Bounding the singlet–triplet gap

Example 1: the molecule CH₅FNP (SMILES CP(N)F) with its P–N bond stretched to 1.90 Å, in the valence orbitals of 6-31G

The molecule CH₅FNP (SMILES CP(N)F), with its P–N bond stretched from 1.68 to 1.90 Å. Its nuclei are fixed at these points, in Å:
C −0.189 0.582 −1.477
P 0.601 −0.08 0.057
N −0.358 0.984 1.305
F −0.328 −1.468 0.079
H5 0.106 −0.027 −2.329
H6 0.15 1.603 −1.634
H7 −1.274 0.562 −1.378
H8 −0.048 0.931 2.263
H9 −1.368 0.969 1.242
We keep 26 electrons in 21 localized RHF/6-31G valence orbitals, freeze 16 core electrons and leave out everything beyond the span of the intrinsic atomic orbitals (built on a minimal ANO-RCC basis). Filled in Hartree–Fock: 1 = σ(C–P), 2 = σ(C–H5), 3 = σ(C–H6), 4 = σ(C–H7), 5 = sp(P), 6 = σ(P–N), 7 = σ(P–F), 8 = sp(N), 9 = σ(N–H8), 10 = σ(N–H9), 11 = sp(F), 12 = p(F), 13 = p′(F). Empty: 14 = σ*(C–P), 15 = σ*(C–H5), 16 = σ*(C–H6), 17 = σ*(C–H7), 18 = σ*(P–N), 19 = σ*(P–F), 20 = σ*(N–H8), 21 = σ*(N–H9).

H is the Hamiltonian in these orbitals, defined by its integrals rounded to doubles, and E(singlet) and E(triplet) are its lowest energies at those spins, in this finite basis and not the continuum. Energies are in millihartree, measured from the Hartree–Fock energy, rounded to −535.29754 hartree. Hartree–Fock means the solution that our iterations reach, which need not be the lowest. Bounds are proved, rounding errors included, and other numbers are only computed. The bounds on each energy are rounded outwards, and their sums and differences come from the printed numbers. A solve can stop short of its optimum, usually by under 0.1 millihartree, so two solves of the same program can differ slightly. We want D = E(triplet) − E(singlet).

On the diagonal of the Fock matrix, the highest occupied orbitals are sp(N) at −451, sp(P) at −549 and p(F) at −622, and the lowest empty ones are σ*(P–F) at 239, σ*(P–N) at 272 and σ*(C–P) at 360. For E(triplet), the part of Hartree–Fock below is played by a low determinant that we get from it by removing 5↓ and adding 19↑.

A lower bound L comes from a semidefinite program that writes H − L as a sum of squares, plus terms that vanish at this electron number and spin. The P, Q and G conditions supply the squares O†O in which O is a sum of terms a_p a_q (P), of terms a†_p a†_q (Q), or of terms a†_p a_q and a constant (G). The T2′ condition supplies (C + u)†(C + u) + (C + v)(C + v)†, whose three-body parts cancel. Here C is a sum of cubic terms a†_p a_q a_r, and u and v are sums of single annihilators. For a singlet we use the doublet part of T2′, in which C has spin ½, and otherwise its terms that change S_z by ½, in the state with S_z = S. The dual program minimizes the energy over one- and two-electron density matrices that give the vanishing terms a zero mean and no allowed square a negative one. No real state need have these relaxed density matrices. A square's mean is a quadratic form in its coefficients, so each condition says that this form's matrix has no negative eigenvalue. To write it, we normal-order the terms with respect to Hartree–Fock, and count distinct products of spin-orbital operators as orthonormal.

Upper bounds come from selected-CI trial states. For each energy we try two or more choices of orbitals and starting point, suggested by a rough solve with T2′ in full, and keep the most promising.

Errors don't cancel when we bound each energy separately: a lower bound on D needs lower bounds on the energies that it adds and upper bounds on those that it subtracts. We first compute a series of bounds on each energy, from cheap to costly. To see which of them matter for D, we then start from the cheapest and bring in the others one at a time. Each step goes where the slack is, as judged from the bounds already in use. We estimate each energy as its trial state's plus the second-order perturbation correction, and a bound's slack as its distance from that estimate. If a lower bound passes the estimate, we measure the slack from that bound instead. Where a second-order correction has too many terms to sum, we estimate it from a random sample of them. Until the sign of D is proved, we aim to prove the sign of its present estimate. A lower bound is raised by allowing T2′ on more index triples pqr, with any u and v. Occupied means filled or half filled in Hartree–Fock. We give the lowest eigenvalue of that T2′ matrix at the previous lower bound's relaxed density matrices, in thousandths. A negative eigenvalue is a violation, and any above −0.05 is shown as 0.

We start with the smallest trial states, and the lower bounds from P, Q and G alone:
energy | determinants | in | upper bound | correction | estimate | lower bound
E(singlet) | 2,000 | localized orbitals | −167.64 | −9.99 | −177.63 | −231.85
E(triplet) | 3,000 | natural orbitals | 106.15 | −27.63 | 78.52 | 3.93
So D ≥ 3.93 + 167.64 = 171.57 and D ≤ 106.15 + 231.85 = 338.00, and we estimate D ≈ 256.15.

That already proves that the singlet lies below the triplet. We go on to narrow the interval.

Step 1. The slack that we can reduce is 54.22 below E(singlet), 9.99 above E(singlet), 74.59 below E(triplet) and 27.63 above E(triplet).
We take the next lower bound on E(triplet), which allows T2′ on the 4116 triples with q and r occupied, where the lowest eigenvalue is −38.4. Then E(triplet) ≥ 28.20, which gains 24.27.
So D ≥ 28.20 + 167.64 = 195.84.

Step 2. The slack that we can reduce is 54.22 below E(singlet), 9.99 above E(singlet), 50.32 below E(triplet) and 27.63 above E(triplet).
We take the next lower bound on E(singlet), which allows T2′ on the 3549 triples with q and r occupied, where the lowest eigenvalue is −22.4. Then E(singlet) ≥ −205.07, which gains 26.78.
So D ≤ 106.15 + 205.07 = 311.22.

Step 3. The slack that we can reduce is 27.44 below E(singlet), 9.99 above E(singlet), 50.32 below E(triplet) and 27.63 above E(triplet).
We take the next lower bound on E(triplet), which allows T2′ on the 8918 triples with at least one index occupied, where the lowest eigenvalue is −38.8. Then E(triplet) ≥ 68.18, which gains 39.98.
So D ≥ 68.18 + 167.64 = 235.82.

Step 4. The slack that we can reduce is 27.44 below E(singlet), 9.99 above E(singlet), 10.34 below E(triplet) and 27.63 above E(triplet).
We take the next trial state for E(triplet), of about 60,000 determinants. Then E(triplet) ≤ 81.70, which gains 24.45, and the correction of −8.21 makes the estimate 73.49.
So D ≤ 81.70 + 205.07 = 286.77.

Step 5. The slack that we can reduce is 27.44 below E(singlet), 9.99 above E(singlet), 5.31 below E(triplet) and 8.21 above E(triplet).
We take the next lower bound on E(singlet), which allows T2′ on the 8749 triples with at least one index occupied, where the lowest eigenvalue is −19.3. Then E(singlet) ≥ −180.66, which gains 24.41.
So D ≤ 81.70 + 180.66 = 262.36.

Step 6. The slack that we can reduce is 3.03 below E(singlet), 9.99 above E(singlet), 5.31 below E(triplet) and 8.21 above E(triplet).
We take the next trial state for E(singlet), of about 20,000 determinants. Then E(singlet) ≤ −175.57, which gains 7.93, and the correction of −2.66 makes the estimate −178.23.
So D ≥ 68.18 + 175.57 = 243.75.

Step 7. The slack that we can reduce is 2.43 below E(singlet), 2.66 above E(singlet), 5.31 below E(triplet) and 8.21 above E(triplet).
We take the next trial state for E(triplet), of about 600,000 determinants. Then E(triplet) ≤ 75.61, which gains 6.09, and the correction of −3.38 makes the estimate 72.23.
So D ≤ 75.61 + 180.66 = 256.27.

Step 8. The slack that we can reduce is 2.43 below E(singlet), 2.66 above E(singlet), 4.05 below E(triplet) and 3.38 above E(triplet).
We take the next lower bound on E(triplet), which allows T2′ on all 9261 triples, where the lowest eigenvalue is −1.5. Then E(triplet) ≥ 69.54, which gains 1.36.
So D ≥ 69.54 + 175.57 = 245.11.

Step 9. The slack that we can reduce is 2.43 below E(singlet), 2.66 above E(singlet) and 3.38 above E(triplet).
We take the next trial state for E(triplet), of about 1.8 million determinants. Then E(triplet) ≤ 73.95, which gains 1.66, and the correction of −1.49 makes the estimate 72.46.
So D ≤ 73.95 + 180.66 = 254.61.

Step 10. The slack that we can reduce is 2.43 below E(singlet) and 2.66 above E(singlet).
We take the next trial state for E(singlet), of about 200,000 determinants. Then E(singlet) ≤ −177.88, which gains 2.31, and the correction of −0.70 makes the estimate −178.58.
So D ≥ 69.54 + 177.88 = 247.42.

Step 11. The slack that we can reduce is 2.08 below E(singlet) and 0.70 above E(singlet).
We take the next lower bound on E(singlet), which allows T2′ on all 9261 triples, where the lowest eigenvalue is −1.0. Then E(singlet) ≥ −179.92, which gains 0.74.
So D ≤ 73.95 + 179.92 = 253.87.

Step 12. The slack that we can reduce is 0.70 above E(singlet).
We take the next trial state for E(singlet), of about 1.9 million determinants. Then E(singlet) ≤ −178.51, which gains 0.63, and the correction of −0.12 makes the estimate −178.63.
So D ≥ 69.54 + 178.51 = 248.05.

In the end 248.05 ≤ D ≤ 253.87, which is about 6.75 to 6.91 eV. The estimated slack that remains is 4.21 in the lower bounds and 1.61 in the upper bounds.

From the best trial state for E(singlet) to that for E(triplet), the occupations that change most are σ*(P–N) by +0.72, sp(N) by −0.53, sp(P) by −0.22, σ*(P–F) by +0.20 and σ(P–N) by −0.14.

Example 2: methyl nitrite with its C–O2–N–O4 dihedral at 30°, in the valence orbitals of 6-31G

The definitions and methods carry over from above, with every symbol now referring to this example.

Methyl nitrite (CH₃NO₂, SMILES CON=O, with its heavy atoms numbered from the left), turned about its O2–N bond so that the dihedral C–O2–N–O4 is 30° (from 0°). Its nuclei are fixed at these points, in Å:
C 0.04 0.4 −1.336
O2 −0.115 −0.697 −0.442
N 0.136 −0.508 0.852
O4 −0.063 0.593 1.283
H5 1.071 0.761 −1.308
H6 −0.214 0.02 −2.32
H7 −0.626 1.216 −1.045
We keep 24 electrons in 19 localized RHF/6-31G valence orbitals, freeze 8 core electrons and leave out everything beyond the span of the intrinsic atomic orbitals (built on a minimal ANO-RCC basis). Filled in Hartree–Fock: 1 = σ(C–O2), 2 = σ(C–H5), 3 = σ(C–H6), 4 = σ(C–H7), 5 = sp(O2), 6 = p(O2), 7 = σ(O2–N), 8 = sp(N), 9 = σ(N–O4), 10 = π(N–O4), 11 = sp(O4), 12 = p(O4). Empty: 13 = σ*(C–O2), 14 = σ*(C–H5), 15 = σ*(C–H6), 16 = σ*(C–H7), 17 = σ*(O2–N), 18 = σ*(N–O4), 19 = π*(N–O4).

Energies are in millihartree, measured from the Hartree–Fock energy, rounded to −243.52438 hartree. We want D = E(triplet) − E(singlet).

On the diagonal of the Fock matrix, the highest occupied orbitals are p(O4) at −584, p(O2) at −596 and π(N–O4) at −617, and the lowest empty ones are π*(N–O4) at 120, σ*(C–O2) at 460 and σ*(O2–N) at 483. For E(triplet), the part of Hartree–Fock below is played by a low determinant that we get from it by removing 10↓ and adding 19↑.

We start with the smallest trial states, and the lower bounds from P, Q and G alone:
energy | determinants | in | upper bound | correction | estimate | lower bound
E(singlet) | 2,000 | localized orbitals | −233.84 | −14.16 | −248.00 | −315.37
E(triplet) | 987 | localized orbitals | −98.68 | −32.85 | −131.53 | −203.38
So D ≥ −203.38 + 233.84 = 30.46 and D ≤ −98.68 + 315.37 = 216.69, and we estimate D ≈ 116.47.

That already proves that the singlet lies below the triplet. We go on to narrow the interval.

Step 1. The slack that we can reduce is 67.37 below E(singlet), 14.16 above E(singlet), 71.85 below E(triplet) and 32.85 above E(triplet).
We take the next lower bound on E(triplet), which allows T2′ on the 3211 triples with q and r occupied, where the lowest eigenvalue is −38.5. Then E(triplet) ≥ −173.22, which gains 30.16.
So D ≥ −173.22 + 233.84 = 60.62.

Step 2. The slack that we can reduce is 67.37 below E(singlet), 14.16 above E(singlet), 41.69 below E(triplet) and 32.85 above E(triplet).
We take the next lower bound on E(singlet), which allows T2′ on the 2736 triples with q and r occupied, where the lowest eigenvalue is −21.8. Then E(singlet) ≥ −286.33, which gains 29.04.
So D ≤ −98.68 + 286.33 = 187.65.

Step 3. The slack that we can reduce is 38.33 below E(singlet), 14.16 above E(singlet), 41.69 below E(triplet) and 32.85 above E(triplet).
We take the next lower bound on E(triplet), which allows T2′ on the 6643 triples with at least one index occupied, where the lowest eigenvalue is −21.5. Then E(triplet) ≥ −148.29, which gains 24.93.
So D ≥ −148.29 + 233.84 = 85.55.

Step 4. The slack that we can reduce is 38.33 below E(singlet), 14.16 above E(singlet), 16.76 below E(triplet) and 32.85 above E(triplet).
We take the next lower bound on E(singlet), which allows T2′ on the 6516 triples with at least one index occupied, where the lowest eigenvalue is −21.9. Then E(singlet) ≥ −255.47, which gains 30.86.
So D ≤ −98.68 + 255.47 = 156.79.

Step 5. The slack that we can reduce is 7.47 below E(singlet), 14.16 above E(singlet), 16.76 below E(triplet) and 32.85 above E(triplet).
We take the next trial state for E(triplet), of about 20,000 determinants. Then E(triplet) ≤ −137.75, which gains 39.07, and the correction of −6.65 makes the estimate −144.40.
So D ≤ −137.75 + 255.47 = 117.72.

Step 6. The slack that we can reduce is 7.47 below E(singlet), 14.16 above E(singlet), 3.89 below E(triplet) and 6.65 above E(triplet).
We take the next trial state for E(singlet), of about 20,000 determinants. Then E(singlet) ≤ −246.60, which gains 12.76, and the correction of −4.50 makes the estimate −251.10.
So D ≥ −148.29 + 246.60 = 98.31.

Step 7. The slack that we can reduce is 4.37 below E(singlet), 4.50 above E(singlet), 3.89 below E(triplet) and 6.65 above E(triplet).
We take the next trial state for E(triplet), of about 99,000 determinants. Then E(triplet) ≤ −142.61, which gains 4.86, and the correction of −2.36 makes the estimate −144.97.
So D ≤ −142.61 + 255.47 = 112.86.

Step 8. The slack that we can reduce is 4.37 below E(singlet), 4.50 above E(singlet), 3.32 below E(triplet) and 2.36 above E(triplet).
We take the next trial state for E(singlet), of about 400,000 determinants. Then E(singlet) ≤ −251.03, which gains 4.43, and the correction of −0.67 makes the estimate −251.70.
So D ≥ −148.29 + 251.03 = 102.74.

Step 9. The slack that we can reduce is 3.77 below E(singlet), 0.67 above E(singlet), 3.32 below E(triplet) and 2.36 above E(triplet).
We take the next lower bound on E(singlet), which allows T2′ on all 6859 triples, where the lowest eigenvalue is −1.6. Then E(singlet) ≥ −254.24, which gains 1.23.
So D ≤ −142.61 + 254.24 = 111.63.

Step 10. The slack that we can reduce is 0.67 above E(singlet), 3.32 below E(triplet) and 2.36 above E(triplet).
We take the next lower bound on E(triplet), which allows T2′ on all 6859 triples, where the lowest eigenvalue is −0.8. Then E(triplet) ≥ −147.43, which gains 0.86.
So D ≥ −147.43 + 251.03 = 103.60.

Step 11. The slack that we can reduce is 0.67 above E(singlet) and 2.36 above E(triplet).
We take the next trial state for E(triplet), of about 990,000 determinants. Then E(triplet) ≤ −144.93, which gains 2.32, and the correction of −0.47 makes the estimate −145.40.
So D ≤ −144.93 + 254.24 = 109.31.

Step 12. The slack that we can reduce is 0.67 above E(singlet) and 0.47 above E(triplet).
We take the next trial state for E(singlet), of about 1.8 million determinants. Then E(singlet) ≤ −251.56, which gains 0.53, and the correction of −0.17 makes the estimate −251.73.
So D ≥ −147.43 + 251.56 = 104.13.

Step 13. The slack that we can reduce is 0.47 above E(triplet).
We take the next trial state for E(triplet), of about 1.8 million determinants. Then E(triplet) ≤ −145.13, which gains 0.20, and the correction of −0.28 makes the estimate −145.41.
So D ≤ −145.13 + 254.24 = 109.11.

In the end 104.13 ≤ D ≤ 109.11, which is about 2.83 to 2.97 eV. The estimated slack that remains is 4.53 in the lower bounds and 0.45 in the upper bounds.

From the best trial state for E(singlet) to that for E(triplet), the occupations that change most are π*(N–O4) by +0.91, p(O4) by −0.51 and sp(N) by −0.36.

Example 3: difluoramine, in 6-31G

The definitions and methods carry over from above, with every symbol now referring to this example.

Difluoramine (F₂HN, SMILES FNF, with its heavy atoms numbered from the left). Its nuclei are fixed at these points, in Å:
F1 0.028 0.277 −1.086
N −0.167 −0.546 0
F3 0.028 0.277 1.086
H 0.666 −1.163 0
We keep 20 electrons in 26 localized RHF/6-31G orbitals, and freeze 6 core electrons. Filled in Hartree–Fock: 1 = s(F1), 2 = p(F1), 3 = p′(F1), 4 = σ(F1–N), 5 = sp(N), 6 = σ(N–F3), 7 = σ(N–H), 8 = s(F3), 9 = p(F3), 10 = p′(F3). Empty: 11 = σ*(F1–N), 12 = σ*(N–F3), 13 = σ*(N–H). Outer (empty, and beyond the valence shells): 14–17 = s, px, py, pz on F1; 18–21 = s, px, py, pz on N; 22–25 = s, px, py, pz on F3; 26 = s on H.

Energies are in millihartree, measured from the Hartree–Fock energy, rounded to −253.66133 hartree. We want D = E(triplet) − E(singlet).

On the diagonal of the Fock matrix, the highest occupied orbitals are sp(N) at −666, p′(F1) at −694 and p′(F3) at −694, and the lowest empty ones are σ*(F1–N) at 312, σ*(N–F3) at 312 and σ*(N–H) at 446. For E(triplet), the part of Hartree–Fock below is played by a low determinant that we get from it by removing 10↓ and adding 12↑.

Occupied means filled or half filled in Hartree–Fock, and outer orbitals are the empty ones beyond the valence shells.

We start with the smallest trial states, and the lower bounds from P, Q and G alone:
energy | determinants | in | upper bound | correction | estimate | lower bound
E(singlet) | 2,000 | localized orbitals | −323.85 | −48.08 | −371.93 | −456.69
E(triplet) | 3,000 | localized orbitals | −47.92 | −93.48 | −141.40 | −254.51
So D ≥ −254.51 + 323.85 = 69.34 and D ≤ −47.92 + 456.69 = 408.77, and we estimate D ≈ 230.53.

That already proves that the singlet lies below the triplet. We go on to narrow the interval.

Step 1. The slack that we can reduce is 84.76 below E(singlet), 48.08 above E(singlet), 113.11 below E(triplet) and 93.48 above E(triplet).
We take the next lower bound on E(triplet), which allows T2′ on the 6776 triples with at least two indices occupied, where the lowest eigenvalue is −40.8. Then E(triplet) ≥ −200.34, which gains 54.17.
So D ≥ −200.34 + 323.85 = 123.51.

Step 2. The slack that we can reduce is 84.76 below E(singlet), 48.08 above E(singlet), 58.94 below E(triplet) and 93.48 above E(triplet).
We take the next trial state for E(triplet), of about 60,000 determinants. Then E(triplet) ≤ −115.13, which gains 67.21, and the correction of −30.77 makes the estimate −145.90.
So D ≤ −115.13 + 456.69 = 341.56.

Step 3. The slack that we can reduce is 84.76 below E(singlet), 48.08 above E(singlet), 54.44 below E(triplet) and 30.77 above E(triplet).
We take the next lower bound on E(singlet), which allows T2′ on the 5800 triples with at least two indices occupied, where the lowest eigenvalue is −22.5. Then E(singlet) ≥ −414.19, which gains 42.50.
So D ≤ −115.13 + 414.19 = 299.06.

Step 4. The slack that we can reduce is 42.26 below E(singlet), 48.08 above E(singlet), 54.44 below E(triplet) and 30.77 above E(triplet).
We take the next lower bound on E(triplet), which allows T2′ on the 8788 triples with at most one outer index, where the lowest eigenvalue is −12.9. Then E(triplet) ≥ −173.24, which gains 27.10.
So D ≥ −173.24 + 323.85 = 150.61.

Step 5. The slack that we can reduce is 42.26 below E(singlet), 48.08 above E(singlet), 27.34 below E(triplet) and 30.77 above E(triplet).
We take the next trial state for E(singlet), of about 20,000 determinants. Then E(singlet) ≤ −354.94, which gains 31.09, and the correction of −21.74 makes the estimate −376.68.
So D ≥ −173.24 + 354.94 = 181.70.

Step 6. The slack that we can reduce is 37.51 below E(singlet), 21.74 above E(singlet), 27.34 below E(triplet) and 30.77 above E(triplet).
We take the next lower bound on E(singlet), which allows T2′ on the 8788 triples with at most one outer index, where the lowest eigenvalue is −7.7. Then E(singlet) ≥ −393.61, which gains 20.58.
So D ≤ −115.13 + 393.61 = 278.48.

Step 7. The slack that we can reduce is 16.93 below E(singlet), 21.74 above E(singlet), 27.34 below E(triplet) and 30.77 above E(triplet).
We take the next trial state for E(triplet), of about 600,000 determinants. Then E(triplet) ≤ −134.09, which gains 18.96, and the correction of −11.18 makes the estimate −145.27.
So D ≤ −134.09 + 393.61 = 259.52.

Step 8. The slack that we can reduce is 16.93 below E(singlet), 21.74 above E(singlet), 27.97 below E(triplet) and 11.18 above E(triplet).
We take the next lower bound on E(triplet), which allows T2′ on all 17576 triples, where the lowest eigenvalue is −4.5. Then E(triplet) ≥ −154.38, which gains 18.86.
So D ≥ −154.38 + 354.94 = 200.56.

Step 9. The slack that we can reduce is 16.93 below E(singlet), 21.74 above E(singlet) and 11.18 above E(triplet).
We take the next trial state for E(singlet), of about 400,000 determinants. Then E(singlet) ≤ −370.69, which gains 15.75, and the correction of −6.56 makes the estimate −377.25.
So D ≥ −154.38 + 370.69 = 216.31.

Step 10. The slack that we can reduce is 16.36 below E(singlet), 6.56 above E(singlet) and 11.18 above E(triplet).
We take the next lower bound on E(singlet), which allows T2′ on all 17576 triples, where the lowest eigenvalue is −3.1. Then E(singlet) ≥ −379.75, which gains 13.86.
So D ≤ −134.09 + 379.75 = 245.66.

Step 11. The slack that we can reduce is 6.56 above E(singlet) and 11.18 above E(triplet).
We take the next trial state for E(triplet), of about 1.8 million determinants. Then E(triplet) ≤ −139.88, which gains 5.79, and the correction of −6.77 makes the estimate −146.65.
So D ≤ −139.88 + 379.75 = 239.87.

Step 12. The slack that we can reduce is 6.56 above E(singlet).
We take the next trial state for E(singlet), of about 2.1 million determinants. Then E(singlet) ≤ −374.54, which gains 3.85, and the correction of −2.38 makes the estimate −376.92.
So D ≥ −154.38 + 374.54 = 220.16.

In the end 220.16 ≤ D ≤ 239.87, which is about 5.99 to 6.53 eV. The estimated slack that remains is 10.56 in the lower bounds and 9.15 in the upper bounds.

From the best trial state for E(singlet) to that for E(triplet), the occupations that change most are σ*(N–F3) by +0.80, sp(N) by −0.63, p′(F3) by −0.18 and σ*(F1–N) by +0.14.